Stretching zero-point energy of methacryloyl chloride

Consider the 5 bonds to hydrogen of methacryloyl chloride (SMILES C=C(C)C(=O)Cl), with the dihedral O–C–C–C(also bonded to H and H) near 180°, leaving out all other motion: 1 is C–H (1.091 Å, a = 1.9 Å⁻¹); 2 is C–H (1.093 Å, a = 1.91 Å⁻¹); 3 and 4 are C–H (1.102 Å, a = 1.93 Å⁻¹); 5 is C–H (1.099 Å, a = 1.93 Å⁻¹). With Δrᵢ a bond's extension and aᵢ its Morse parameter, let xᵢ = aᵢΔrᵢ ∈ ℝ, pᵢ = −i∂/∂xᵢ and yᵢ = 1 − exp(−xᵢ). Wilson's kinetic matrix and B3LYP/def2-SVP force constants, rounded and without couplings under 0.4%, give symmetric matrices g and f. In cm⁻¹, H = p·gp + y·fy, with

p·gp = 65.5p₁² + 66.1p₂² + 67.5(p₃² + p₄² + p₅²) − 4.8p₁p₂ − 3p₃p₄ − 3.4(p₃p₅ + p₄p₅),
y·fy = 40100y₁² + 38800y₂² + 35700(y₃² + y₄²) + 36400y₅² + 460y₃y₄.

Bound its lowest eigenvalue E. All claims are about this model, not about experiment.

Bounds, including any figure marked "at least", are rounded outwards (lower ones down, upper ones up); within lower bounds, ε and d·η/2 are rounded up, and the bonds' energies down, while the full N is shrunk slightly. The percentages below come from the printed numbers.

Uncoupled, each bond would be a Morse oscillator with energy √(gᵢᵢfᵢᵢ) − gᵢᵢ/4, in all 1604.288 + 1584.937 + 2·1535.462 + 1550.607 = 7810.756. Since |2gᵢⱼpᵢpⱼ| ≤ ε(gᵢᵢpᵢ² + gⱼⱼpⱼ²) for ε = |gᵢⱼ|/√(gᵢᵢgⱼⱼ), and likewise for f, paying for the cross terms leaves the shares (0.963, 0.963, 0.951, 0.951, 0.948) of the gᵢᵢ and (1, 1, 0.993, 0.993, 1) of the fᵢᵢ. So E ≥ 1574.62 + 1555.64 + 2·1492.47 + 1510.18 = 7625.38, and with one quantum in bond 3 the next level is at least 10514.03.

Completing a square with any vector field F(x) gives p·gp ≥ div F − F·g⁻¹F. Take F = N(y − η) for a matrix N with diagonal d, so that div F = Σdᵢ(1 − yᵢ), and put η = f⁻¹d/2. What remains is a quadratic form, and

E ≥ tr N − d·η/2 whenever f − Nᵀg⁻¹N ⪰ 0.

For N = diag(1591, 1571.8, 1519.9, 1519.9, 1527.6) that matrix has the pivots 1400, 0.874, 1440, 1220, 1.38, and E ≥ 7730.2 − 79.88. The choice N = √(gf) makes the matrix vanish. Its trace is half the sum of the harmonic frequencies 3044.5, 3128.9, 3159.8, 3169.3, 3283.4, which before their rounding is at least 7892.9221. It has d = (1620.40, 1601.19, 1552.05, 1552.05, 1567.23) and η = (0.0202, 0.0206, 0.0216, 0.0216, 0.0215), whose unrounded values give d·η/2 ≤ 83.2803. A rounded version that passes the test exactly is N = [1620.39, −28.9, 0, 0, 0; −29.87, 1601.18, 0, 0, 0; 0, 0, 1552.04, −12.38, −19.92; 0, 0, −12.38, 1552.04, −19.92; 0, 0, −19.66, −19.66, 1567.22], which gives 7809.590.

From above, take the product of exp(−bᵢ(1 − mᵢ)xᵢ + bᵢyᵢ), with b = (24.74, 24.23, 23, 23, 23.22) and means ⟨y⟩ = m = (0.0202, 0.0206, 0.0216, 0.0216, 0.0215). Its energy is 3863.97 (kinetic) + 3863.83 (variances) + 83.18 (m·fm). Ritz's method multiplies it by polynomials in y. Each distance below is to the best opposite bound, 7809.651560 or 7809.651562, relative to the anharmonic correction 83.2803.

method | bound | distance | time
N diagonal | ≥ 7650.32 | 191% | 20 ms
N on bonds that meet (13 entries) | ≥ 7809.6418 | 0.012% | 20 ms
N full (25 entries) | ≥ 7809.6418 | 0.012% | 6 ms
degree 0 (1 function) | ≤ 7811.0 | 1.6% | 30 ms
degree 2 (21 functions) | ≤ 7809.671 | 0.023% | 30 ms
degree 4 (126 functions) | ≤ 7809.651588 | 3.4×10⁻⁵% | 40 ms
degree 6 (462 functions) | ≤ 7809.651562 | 2.4×10⁻⁶% | 40 ms

Temple's inequality, with the variance 0.001644 at degree 6 and the next level's bound 10514.03, gives E ≥ 7809.651560. That beats the full N. So 7809.651560 ≤ E ≤ 7809.651562 for methacryloyl chloride, and the uncoupled value is too high by at least 1.1.

Forcing some entries of N to zero, and maximizing its trace again, shows what the 5 kinds of pair with the largest |NᵢⱼNⱼᵢ| are worth; the loss is the fall in the lower bound. Couplings are relative to the geometric mean of the diagonal, and the correlation of the y's is the Ritz state's.

pairs | bonds | in g | in f | correlation | loss
(1,2) | C–H, C–H | −0.036 | 0 | −0.018 | 58
(3,5) (4,5) | C–H, C–H | −0.025 | 0 | −0.013 | 55
(3,4) | C–H, C–H | −0.022 | 0.006 | −0.014 | 24
(1,3) (1,4) | C–H, C–H | 0 | 0 | −1×10⁻¹¹ | <0.3
(1,5) | C–H, C–H | 0 | 0 | 0.000 | <0.3

For other masses, recalculate the full N, and the Ritz value at degree 6 with b and m adapted to the new g. A deuteron on bond 1 makes g₁₁ = 35.33 and 7386.483 ≤ E ≤ 7386.495. A deuteron on bond 2 makes g₂₂ = 35.61 and 7390.944 ≤ E ≤ 7390.955. A deuteron on bond 3 makes g₃₃ = 36.37 and 7404.239 ≤ E ≤ 7404.251. A deuteron on bond 5 makes g₅₅ = 36.37 and 7400.251 ≤ E ≤ 7400.263. In this model deuterium therefore prefers bond 1 (C–H), by at least 4.4 cm⁻¹.

Gaps and ratios use the printed bounds unless stated. Intermediate decimals and uncertified values are each rounded from full precision. The final lower bound is from Temple's inequality. The rounded N that is printed proves less.